Quantum Max Cut on a graph with 11 vertices and 25 edges

On 11 qubits, hᵢⱼ = (1 − SWAPᵢⱼ)/2 projects on a singlet. Bound the top eigenvalue λ of Σ hᵢⱼ over the 25 edges 1–2, 1–3, 1–6, 1–10, 2–3, 2–4, 2–8, 3–4, 3–5, 3–6, 4–5, 4–9, 5–6, 5–11, 6–7, 7–8, 7–9, 7–10, 7–11, 8–9, 8–10, 8–11, 9–10, 9–11, 10–11.

Bounds are rounded outwards (lower ones down, upper ones up). Percentages come from the printed bounds, and the share of λ that the matching achieves is rounded down.

Any state's score bounds λ from below. A maximum cut, {1,3,4,7,8,11} | {2,5,6,9,10}, misses 1–3, 3–4, 5–6, 7–8, 7–11, 8–11, 9–10, and scores 18/2 as a product state. Singlets on the matching 1–10, 2–8, 4–9, 5–11, 6–7 leave 1/4 on the other edges, and score 5 + 20/4 = 10.

From above, a star of d edges has Σh ≤ (d+1)/2, so the positive parts of 2⟨h⟩ − 1 form a fractional matching. Its dual, yᵢ + yⱼ ≥ 1 with y = 1/2 on every vertex, gives λ ≤ (25 + 5.5)/2 = 15.25.

Squares of Hermitian operators are nonnegative, and expand by h² = h and {hᵢⱼ, hᵢₖ} = (hᵢⱼ + hᵢₖ − hⱼₖ)/2. Images are under the 10 symmetries generated by (2 6)(4 5)(7 8)(9 11) and (1 5)(2 4)(8 9)(10 11).
  (6 − 2(h₁,₂ + h₁,₆) − 3(h₁,₃ + h₁,₁₀))² = 36 − 12(h₁,₂ + h₁,₆) − 16.5(h₁,₃ + h₁,₁₀) − 3(h₂,₃ + h₂,₁₀ + h₃,₆ + h₆,₁₀) − 2h₂,₆ − 4.5h₃,₁₀, weight 12, 5 images
  (5 − 2(h₁,₁₀ + h₇,₁₀ + h₈,₁₀ + h₉,₁₀ + h₁₀,₁₁))² = 25 − 8(h₁,₁₀ + h₇,₁₀ + h₈,₁₀ + h₉,₁₀ + h₁₀,₁₁) − 2(h₁,₇ + h₁,₈ + h₁,₉ + h₁,₁₁ + h₇,₈ + h₇,₉ + h₇,₁₁ + h₈,₉ + h₈,₁₁ + h₉,₁₁), weight 14, 5 images
  (3 − 2(h₁,₂ + h₁,₃ + h₂,₃))² = 9 − 6(h₁,₂ + h₁,₃ + h₂,₃), weight 3, 5 images
The weighted sum is ≥ 0, with constant 5×12×36 + 5×14×25 + 5×3×9 = 4045. Dropping non-edges, each coefficient of −h should reach 308:
  1–2, 1–6, 2–4, 4–5, 5–6: 2×12×12 + 3×6 = 306, short by 2 each
  1–3, 2–3, 3–4, 3–5, 3–6: 12×16.5 + 2×12×3 + 2×3×6 = 306, short by 2 each
  1–10, 2–8, 4–9, 5–11, 6–7: 12×16.5 + 14×8 = 310
  7–8, 7–9, 8–11, 9–10, 10–11: 3×14×2 + 2×14×8 = 308
  7–10, 7–11, 8–9, 8–10, 9–11: 2×14×8 + 3×14×2 = 308
Since h ≤ 1, λ ≤ (4045 + 20)/308 < 13.1981.

Diagonalization certifies 11.80935 ≤ λ ≤ 11.80936. Measured from the lower end, the stars are 29% off and these squares 12%. At level k of a hierarchy, a semidefinite program finds the best sum of squares of degree-k polynomials in Paulis or swaps:
  Pauli level 1 (9 moments): λ ≤ 15.3289, 30% off
  swap level 1 (123 moments): λ ≤ 12.2485, 3.7% off
  Pauli level 2 (123 moments, 0.1 s): λ ≤ 12.0833, 2.3% off
  swap level 1 plus products of two edges (843 moments, 3 s): λ ≤ 11.80936, <0.001% off

Uncertified ⟨h⟩ at swap level 1 (in brackets, the top eigenstate), for one edge of each symmetry class: 0.49 (0.52) on 1–2, 0.45 (0.33) on 1–3, 0.72 (0.78) on 1–10, 0.25 (0.21) on 7–8, 0.54 (0.52) on 7–10. The relaxation puts 17.873 on the 55 pairs within {1…11}, where a total spin ≥ 1/2 allows (11 − 1)(11 + 3)/8 = 17.5. That constraint alone gives 12.0124, closing 54% of the gap.

Total spin 11/2 scores 0. For each lower total spin S, the top eigenvalue, and its bound from swap level 1 with ⟨hS²⟩ = S(S+1)⟨h⟩ imposed:
  S = 9/2, irrep [10,1], dimension 11 − 1 = 10: x/2 ≈ 3.414, where x⁴ − 21x³ + 161x² − 531x + 631 = 0; bound 3.672
  S = 7/2, irrep [9,2], dimension 55 − 11 = 44: 6.449; bound 6.860
  S = 5/2, irrep [8,3], dimension 165 − 55 = 110: 8.912; bound 9.288
  S = 3/2, irrep [7,4], dimension 330 − 165 = 165: 10.637; bound 10.998
  S = 1/2, irrep [6,5], dimension 462 − 330 = 132: 11.809; bound 12.013
Only S = 1/2 has a bound reaching λ.

By the printed squares alone, the matching achieves 10/13.1981 ≥ 75.7% of λ.